Weighted clusters for the spin-1/2 Heisenberg model on the rutile net, J = (1, 1)

Spins 1/2 sit on the infinite rutile net (six- and three-coordinated sites). Its 3D cell has six sites (A1, A2, B1 to B4), and B3(−1,1,0) is B3 shifted by (−1,1,0) cells. Each cell's twelve bonds form two symmetry classes:
class 1, J₁ = 1: A1–B1, A1–B4, A2–B2, A2–B3(−1,1,0) (making three-site paths)
class 2, J₂ = 1: A1–B2, A1–B2(0,0,−1), A1–B3, A1–B3(0,0,−1), A2–B1(−1,0,0), A2–B1(−1,0,1), A2–B4(0,1,0), A2–B4(0,1,1) (making one-dimensional strands)
H = Σ J Sᵢ·Sⱼ counts each bond once, with ħ = 1. Bound the ground-state energy per site, e.

Bounds are rounded outwards (lower ones down, upper ones up), and a tiny safety margin can shift even round values. Gaps and percentages come from the printed numbers.

Let c₁, c₂ be the means of ⟨S·S⟩ over each class. Then e = (2/3)c₁ + (4/3)c₂. Adding angular momenta shows 2c₁ + 4c₂ ≥ −2 on a six-arm star (A1, B1, B2, B3, B4, B2(0,0,−1), B3(0,0,−1)). Multiplying by 1/3 gives e ≥ −0.6667.

Any state bounds e from above. These repeat a unit along the given cell vectors, perhaps with commuting or disjoint gates on top, so that interval arithmetic can evaluate them on the infinite lattice.
optimized unit | repeated by | e ≤
six unentangled spins | (1,0,0) (0,1,0) (0,0,1) | −0.5 + 10⁻⁶
six spins with 12 commuting gates exp(−iθSᶻSᶻ), one a bond, in local axes | (1,0,0) (0,1,0) (0,0,1) | −0.6228
one 12-site cluster | (1,0,1) (1,0,−1) (0,1,1) | −0.5802
one 12-site cluster joined by three 4-site gates | (1,0,0) (0,1,1) (0,1,−1) | −0.6216

For Anderson's cluster bound, spread one cell's total couplings, 4 for c₁ and 8 for c₂, over the matching terms in a cluster, to make an operator W. Averaged over its symmetry copies, ⟨W⟩ = 6e in the ground state, so e ≥ λ/6 for its lowest eigenvalue λ. The weights can be tuned, and other terms added with weights that cancel over equivalent places, since neither changes that average. These are six of 50 clusters tried with tuned weights, each the best trade-off of bound and simplicity in its size range, except V, picked as a weaker contrast:
I, a class-2 bond with three of its seven neighbours: A1, B2, B3, B1, B4
II, a class-2 bond with six of its seven neighbours: A1, B2, B3, A1(0,0,1), B2(0,0,−1), B3(0,0,−1), B1, B4
III, a class-1 bond with five of its seven neighbours and four further sites: A1, B1, B4, B2, B3, B2(0,0,−1), B3(0,0,−1), A1(0,0,1), A1(0,0,−1), B1(0,0,1), B1(0,0,−1)
IV, A1 with its six neighbours and six further sites: A1, B1, B4, B2, B3, B2(0,0,−1), B3(0,0,−1), A1(0,0,1), A1(0,0,−1), B1(0,0,1), B1(0,0,−1), B4(0,0,1), B4(0,0,−1)
V, A1 with four of its six neighbours and eight further sites: A1, B2, B3, B2(0,0,−1), B3(0,0,−1), A2, A2(0,0,−1), A2(1,−1,0), A2(1,−1,−1), B1(−1,0,0), B1(0,−1,0), B4(1,0,0), B4(0,1,0)
VI, a class-2 square with its ten neighbours and two further sites: A1, B2, A1(0,0,1), B3, A2, A2(1,−1,0), B2(0,0,1), B2(0,0,−1), B3(0,0,1), B3(0,0,−1), A1(0,0,−1), A1(0,0,2), B1, B4, B1(0,0,1), B4(0,0,1)

The table has certified lower bounds on e, with the number of free weights in brackets. The gap is from a row's best bound to the best trial state's energy, relative to that energy's magnitude, 0.6228.
cluster | sites | bonds by class | equal weights | tuned weights | added pair terms | added four-site terms | gap | seconds
I | 5 | 2+2 | −0.7836 | none free | none free | none free | 26% | <0.1
II | 8 | 2+6 | −0.7276 | −0.6667 (2) | −0.6667 (4) | −0.6667 (18) | 7.0% | 0.4
III | 11 | 4+8 | −0.7324 | −0.6665 (3) | −0.6583 (8) | −0.6582 (55) | 5.7% | 0.9
IV | 13 | 6+8 | −0.7042 | −0.6656 (2) | −0.6576 (6) | −0.6574 (36) | 5.6% | 2
V | 13 | 4+12 | −0.7890 | −0.7844 (1) | −0.7719 (2) | none free | 24% | 0.6
VI | 16 | 6+12 | −0.7538 | −0.6603 (3) | −0.6538 (10) | not run | 5.0% | 12
On VI, tuned weights close 71% of the gap from −0.7538 and added pair terms 5.0%. The 11 sites of III beat the 13 of V by 0.1137.

Number the sites of II from 1 to 8. Each row's terms share its weight evenly.
for | terms | equal weight | mean in a ground state of that W | tuned weight
c₁ | 1–7, 1–8 | 4 | −0.391 | 4
c₂ | 1–2, 1–3 | 8/3 | −0.264 | 4
c₂ | 1–5, 1–6 | 8/3 | −0.298 | 4
c₂ | 2–4, 3–4 | 8/3 | −0.489 | 0
Equal weights let c₂ be −0.489 on 2–4 but −0.264 on the equivalent 1–2. Tuning gives these two terms the weights 0 and 2.0, and both means become −0.333 in a mixture of the tuned W's lowest states. For total Sᶻ = 1, 2, 3, 4, W's lowest levels are −4.0000, −4.0000, −4.0000, 3.0000, and no other sector goes below the least of them. With these rounded weights, interval Cholesky factorization proves W ≥ −4.0001, so e ≥ −0.6667.

The best lower bound is the table's entry for VI with added pair terms, whose certificate isn't printed. So −0.6538 ≤ e ≤ −0.6228, which is 0.1228 to 0.1538 below the unentangled state's −0.5. Quantum Monte Carlo on 768 sites at temperature 1/40 gives an uncertified −0.6337 ± 0.0001, 65% of the way from the lower bound to the upper.
uncertified mean | optimum of cluster VI | best trial state | difference × coefficient in e
c₁ | −0.3377 | −0.3114 | 0.0175
c₂ | −0.3215 | −0.3114 | 0.0135
The last column adds up to 0.0310, which is cluster VI's gap.

Retuning cluster IV, without added terms, at other values of J₂ gives these bounds, beside its uncertified means:
J₂ | e ≥ | c₁ | c₂
0.25 | −0.3814 | −0.47 | −0.20
0.5 | −0.4608 | −0.42 | −0.27
0.75 | −0.5583 | −0.37 | −0.31
1.25 | −0.7784 | −0.31 | −0.34
1.5 | −0.8946 | −0.29 | −0.35
2 | −1.1325 | −0.26 | −0.36
Used as a trial state at another J₂, the original ground state has energy e + ((4/3)c₂)(J₂ − 1), which can't be below that row's bound. Since e ≤ −0.6228, J₂ = 2 gives c₂ ≥ (−1.1325 + 0.6228)/(4/3) ≥ −0.383 and J₂ = 0.5 gives c₂ ≤ (−0.4608 + 0.6228)/(−2/3) ≤ −0.243.